Ising chain, with J₁, J₂, K, L and h

An infinite chain has spins σ = ±1. The energy is the sum over i of w = J₁σᵢ₋₁σᵢ + J₂σᵢ₋₂σᵢ + Kσᵢ₋₃σᵢ₋₂σᵢ₋₁σᵢ + Lσᵢ₋₄σᵢ₋₃σᵢ₋₁σᵢ − hσᵢ. Bound the least energy per site, E₀, over all sequences, for (J₁, J₂, K, L, h) = (4, −7, 1, 5, 9) and (1, 2, 1, 1, 2).

A sequence is a walk v → v′ on 16 states, the last four symbols, and w(x) is the cost of appending x. For any function u, u(v′) − u(v) telescopes, so E₀ ≥ min [w + u(v′) − u(v)] over all steps. Any cycle's mean cost is an upper bound, and the best u reaches the minimum mean cycle.

For (4, −7, 1, 5, 9), no step is cheaper than appending + to +++−, so E₀ ≥ −4 − 7 − 1 − 5 − 9 = −26. Howard's policy iteration chooses one step p from each state, at first the cheapest. It keeps the best cycle, reroutes the states that miss it, and solves u(v) = w − (cycle mean) + u(v′) along p. The next round takes the steps of least w + u(v′). The table gives each round's p, after rerouting, and its u.

v | w(+) | w(−) | p₁ | u₁ | p₂ | u₂ | p₃ | u₃
++++ | −6 | 6 | + | 0 | − | 44/3 | − | 0
+++− | −26 | 26 | + | −48 | + | 0 | + | −120/7
++−+ | 6 | −6 | − | −28 | − | 52/3 | − | −16/7
++−− | −10 | 10 | + | −12 | − | 94/3 | + | −22/7
+−++ | −18 | 18 | + | −22 | + | 46/3 | + | −82/7
+−+− | −14 | 14 | + | −28 | + | 44/3 | + | −52/7
+−−+ | −2 | 2 | + | −8 | − | 46/3 | − | −30/7
+−−− | −2 | 2 | + | −36 | − | 38/3 | + | −36/7
−+++ | −16 | 16 | + | −10 | − | 74/3 | + | −34/7
−++− | −16 | 16 | + | −38 | + | 10 | + | −50/7
−+−+ | −4 | 4 | + | −20 | + | 20 | + | −32/7
−+−− | 0 | 0 | + | −2 | − | 64/3 | − | 6
−−++ | −8 | 8 | + | −12 | − | 80/3 | + | −12/7
−−+− | −24 | 24 | + | −38 | + | 14/3 | + | −122/7
−−−+ | 8 | −8 | − | −40 | − | 16/3 | − | −100/7
−−−− | −12 | 12 | + | −46 | + | 2 | + | −106/7

Gaps are relative to the full range of the energy per site, from the minimum to the maximum mean cycle, 162/7.
Round 1: repeating (+) gives E₀ ≤ −6. The worst step, ++++ → +++−, gives E₀ ≥ 6 − 48 = −42, a gap of 156%.
Round 2: repeating (+−+++−) gives E₀ ≤ −26/3. A worst step, ++−− → +−−+, gives E₀ ≥ −10 + 46/3 − 94/3 = −26, a gap of 75%.
Round 3: repeating (−+−++++) gives E₀ ≤ −78/7. Take u = u₃. Then no excess Δ = w + u(v′) − u(v) + 78/7 is negative:

v | u | Δ(+) | Δ(−)
++++ | 0 | 36/7 | 0
+++− | −120/7 | 0 | 358/7
++−+ | −16/7 | 54/7 | 0
++−− | −22/7 | 0 | 134/7
+−++ | −82/7 | 0 | 236/7
+−+− | −52/7 | 0 | 270/7
+−−+ | −30/7 | 82/7 | 0
+−−− | −36/7 | 0 | 22/7
−+++ | −34/7 | 0 | 104/7
−++− | −50/7 | 0 | 218/7
−+−+ | −32/7 | 0 | 86/7
−+−− | 6 | 6/7 | 0
−−++ | −12/7 | 0 | 96/7
−−+− | −122/7 | 0 | 410/7
−−−+ | −100/7 | 222/7 | 0
−−−− | −106/7 | 0 | 162/7

Δ vanishes along +−+− → −+−+ → +−++ → −+++ → ++++ → +++− → ++−+ → +−+−, which repeats (++++−+−), so E₀ = (3J₂ − J₁ − K − 5L − 3h)/7 = −78/7. No other cycle ties. A cheapest fault, …(++++−+−) +++++−+− (++++−+−)…, pays 36/7 on ++++ → ++++. Now vary h ≥ 0 alone. As E₀ is concave, certificates at the crossings and limits (not shown) prove the whole table.

a ground state | E₀ | range
(++++−+−−−−+−) | −23/3 | 0 ≤ h ≤ 8/9
(++++−+−) | (−51 − 3h)/7 | 8/9 ≤ h ≤ 18
(+) | 3 − h | h ≥ 18

For (1, 2, 1, 1, 2), no step is cheaper than appending + to −−−−, so E₀ ≥ −1 − 2 − 1 − 1 − 2 = −7.

v | w(+) | w(−) | p₁ | u₁ | p₂ | u₂
++++ | 3 | −3 | − | −1 | − | −1
+++− | −3 | 3 | + | 0 | + | 0
++−+ | −3 | 3 | + | 1 | + | 1
++−− | −5 | 5 | + | −1 | + | −1
+−++ | −1 | 1 | + | 2 | + | 2
+−+− | 1 | −1 | − | 2 | − | 2
+−−+ | −3 | 3 | + | 2 | + | 2
+−−− | −5 | 5 | + | 1 | + | 0
−+++ | 1 | −1 | − | 1 | − | 1
−++− | −1 | 1 | + | 2 | + | 2
−+−+ | −5 | 5 | + | −1 | + | −1
−+−− | −3 | 3 | + | 1 | + | 1
−−++ | 1 | −1 | − | 3 | − | 3
−−+− | −1 | 1 | + | 0 | + | 0
−−−+ | −1 | 1 | + | 4 | − | 3
−−−− | −7 | 7 | + | −1 | + | −2

Gaps are relative to the full range, 9.
Round 1: repeating (+++−) gives E₀ ≤ −2. The worst step, −−−+ → −−+−, gives E₀ ≥ 1 − 4 = −3, a gap of 11%.
Round 2: repeating (+++−) gives E₀ ≤ −2. Take u = u₂. Then no excess Δ = w + u(v′) − u(v) + 2 is negative:

v | u | Δ(+) | Δ(−)
++++ | −1 | 5 | 0
+++− | 0 | 0 | 4
++−+ | 1 | 0 | 6
++−− | −1 | 0 | 8
+−++ | 2 | 0 | 3
+−+− | 2 | 0 | 0
+−−+ | 2 | 0 | 3
+−−− | 0 | 0 | 5
−+++ | 1 | 1 | 0
−++− | 2 | 0 | 0
−+−+ | −1 | 0 | 10
−+−− | 1 | 0 | 4
−−++ | 3 | 1 | 0
−−+− | 0 | 0 | 4
−−−+ | 3 | 1 | 0
−−−− | −2 | 0 | 9

Δ vanishes along +++− → ++−+ → +−++ → −+++ → +++−, which repeats (+++−), so E₀ = (−2K − h)/2 = −2. The only other such cycle, (++−−), shares no state with it, so there is no residual entropy. Now vary J₂ alone.

a ground state | E₀ | range
(+) | 1 + J₂ | J₂ ≤ −5
(++++−+−) | (3J₂ − 13)/7 | −5 ≤ J₂ ≤ −3/2
(++++−) | (J₂ − 11)/5 | −3/2 ≤ J₂ ≤ 1
(+++−) | −2 | 1 ≤ J₂ ≤ 2
(++−−) | −J₂ | J₂ ≥ 2